Weighted clusters for the SU(4) Heisenberg model on a three-coordinated hexagonal net, J = (1, 1)

SU(4) spins, each with four colours, sit on an infinite three-coordinated hexagonal net. Its 3D cell has six sites (A1 to A6), and A5(0,−1,1) is A5 shifted by (0,−1,1) cells. Each cell's nine bonds form two symmetry classes:
class 1, J₁ = 1: A1–A2, A3–A6, A4–A5 (making dimers)
class 2, J₂ = 1: A1–A3, A1–A5(0,−1,1), A2–A4(1,0,1), A2–A6(0,−1,0), A3–A4, A5–A6(−1,0,0) (making chains)
H = Σ J Pᵢⱼ counts each bond once. Pᵢⱼ swaps two sites' colours. Bound the ground-state energy per site, e.

Bounds are rounded outwards (lower ones down, upper ones up). Unless stated otherwise, gaps and percentages come from the printed numbers.

Let p₁, p₂ be the means of ⟨P⟩ over each class. Then e = 0.5 p₁ + p₂. The contents of Young diagrams with at most four rows show p₁ ≥ −1 on a bond and p₂ ≥ −1 on a bond. Multiplying by 0.5 and 1 and summing gives e ≥ −1.5000.

Any state bounds e from above. These repeat a unit along the given cell vectors, perhaps with commuting or disjoint gates on top, so that interval arithmetic can evaluate them on the infinite lattice.
optimized unit | repeated by | e ≤
six unentangled spins | (1,0,0) (0,1,0) (0,0,1) | 10⁻⁶
three 8-site clusters | (2,1,−1) (1,0,1) (0,1,1) | −0.6227
three 8-site clusters joined by ten 2-site gates | (1,2,0) (1,0,0) (0,0,2) | −0.7143

For Anderson's cluster bound, spread one cell's total couplings, 3 for p₁ and 6 for p₂, over the matching terms in a cluster, to make an operator W. Averaged over its symmetry copies, ⟨W⟩ = 6e in the ground state, so e ≥ λ/6 for its lowest eigenvalue λ. The weights can be tuned, and other terms added with weights that cancel over equivalent places, since neither changes that average. These are four of 26 clusters tried with tuned weights, each the best trade-off of bound and simplicity in its size range, except II, picked as a weaker contrast:
I, a class-2 bond with its four neighbours: A1, A3, A2, A6, A4, A5(0,−1,1)
II, a class-1 bond with its four neighbours: A1, A2, A3, A6(0,−1,0), A4(1,0,1), A5(0,−1,1)
III, A1 with its three neighbours and four further sites: A1, A2, A3, A5(0,−1,1), A6, A4(0,−1,1), A4, A6(−1,−1,1)
IV, A1 with its three neighbours and six further sites: A1, A2, A3, A5(0,−1,1), A6, A4(0,−1,1), A6(0,−1,0), A4(1,0,1), A4, A6(−1,−1,1)

The table has certified lower bounds on e, with the number of free weights in brackets. The gap is from a row's best bound to the best trial state's energy, relative to 1.0893, that state's depth below the infinite-temperature energy 0.375.
cluster | sites | bonds by class | equal weights | tuned weights | added pair terms | added three-site terms | gap | seconds
I | 6 | 2+3 | −1.2268 | −1.1719 (1) | −1.1137 (2) | −1.1137 (3) | 37% | 0.3
II | 6 | 1+4 | −1.1754 | none free | none free | none free | 42% | 0.1
III | 8 | 3+4 | −1.1768 | −1.1066 (2) | −1.0634 (6) | −1.0606 (16) | 32% | 1
IV | 10 | 3+6 | −1.2182 | −1.0803 (3) | −1.0136 (9) | not run | 27% | 7
On IV, tuned weights close 27% of the gap from −1.2182 and added pair terms 13%.

Number the sites of IV from 1 to 10. Each row's terms share its weight evenly.
for | terms | equal weight | mean in a ground state of that W | tuned weight
p₁ | 1–2 | 1 | −0.510 | 2
p₁ | 3–5, 4–6 | 2 | −0.963 | 1
p₂ | 1–3, 1–4 | 2 | −0.510 | 3.9
p₂ | 2–7, 2–8 | 2 | −0.963 | 1
p₂ | 3–9, 4–10 | 2 | −0.963 | 1.1
Equal weights let p₂ be −0.963 on 3–9 but −0.510 on the equivalent 1–3. Tuning gives these two terms the weights 0.55 and 2.0, and both means become −0.720 in a mixture of the tuned W's lowest states. For the Young diagrams [3,3,3,1], [3,3,2,2], [4,2,2,2], [4,3,2,1], [5,2,2,1], W's lowest levels are −6.4825, −6.3197, −6.2624, −6.2244, −6.1380, and no other sector goes below the least of them. With these rounded weights, interval Cholesky factorization proves W ≥ −6.4825, so e ≥ −1.0805. The table's −1.0803 comes from a separate certificate, with the weights tuned to seven decimals.

That optimum still tells apart operators that the lattice makes equivalent. Added terms equalize the sets (a) and (b) in turn, each the best of up to four tried, using five of the six further free weights.
set | added terms | mean just before its turn | weight
(a) | P on 1–5, 1–6 | 0.010 | 0.327
(a) | P on 1–7, 1–8 | 0.010 | 0.327
(a) | P on 2–3, 2–4 | −0.184 | −0.347
(a) | P on 5–9, 6–10 | −1.000 | −0.307
(b) | P on 1–9, 1–10 | −0.080 | 0.327
(b) | P on 3–4 | −0.164 | −0.174
(b) | P on 7–8 | −0.466 | −0.153
The five earlier weights are now 1.914, 1.086, 3.828, 1.086, 1.086. With this rounding, W ≥ −6.0816, so e ≥ −1.0136, a gain of 0.0669. With unrounded weights, the two steps bring 94% and 6% of the gain.

So −1.0136 ≤ e ≤ −0.7143, which is 0.7143 to 1.0136 below the unentangled state's 0.
uncertified mean | optimum of cluster IV | best trial state | difference × coefficient in e
p₁ | −0.6758 | −0.5222 | 0.0768
p₂ | −0.6756 | −0.4533 | 0.2223
The last column adds up to 0.2991, which differs from cluster IV's gap of 0.2993 owing to rounding.

Retuning cluster III, without added terms, at other values of J₂ gives these bounds, beside its uncertified means:
J₂ | e ≥ | p₁ | p₂
0.25 | −0.6349 | −0.99 | −0.57
0.5 | −0.7815 | −0.96 | −0.61
0.75 | −0.9381 | −0.90 | −0.65
1.25 | −1.2867 | −0.72 | −0.74
1.5 | −1.4755 | −0.64 | −0.77
2 | −1.8699 | −0.52 | −0.80
Used as a trial state at another J₂, the original ground state has energy e + (p₂)(J₂ − 1), which can't be below that row's bound. Since e ≤ −0.7143, J₂ = 0.25 gives p₂ ≤ (−0.6349 + 0.7143)/(−0.75) ≤ −0.105.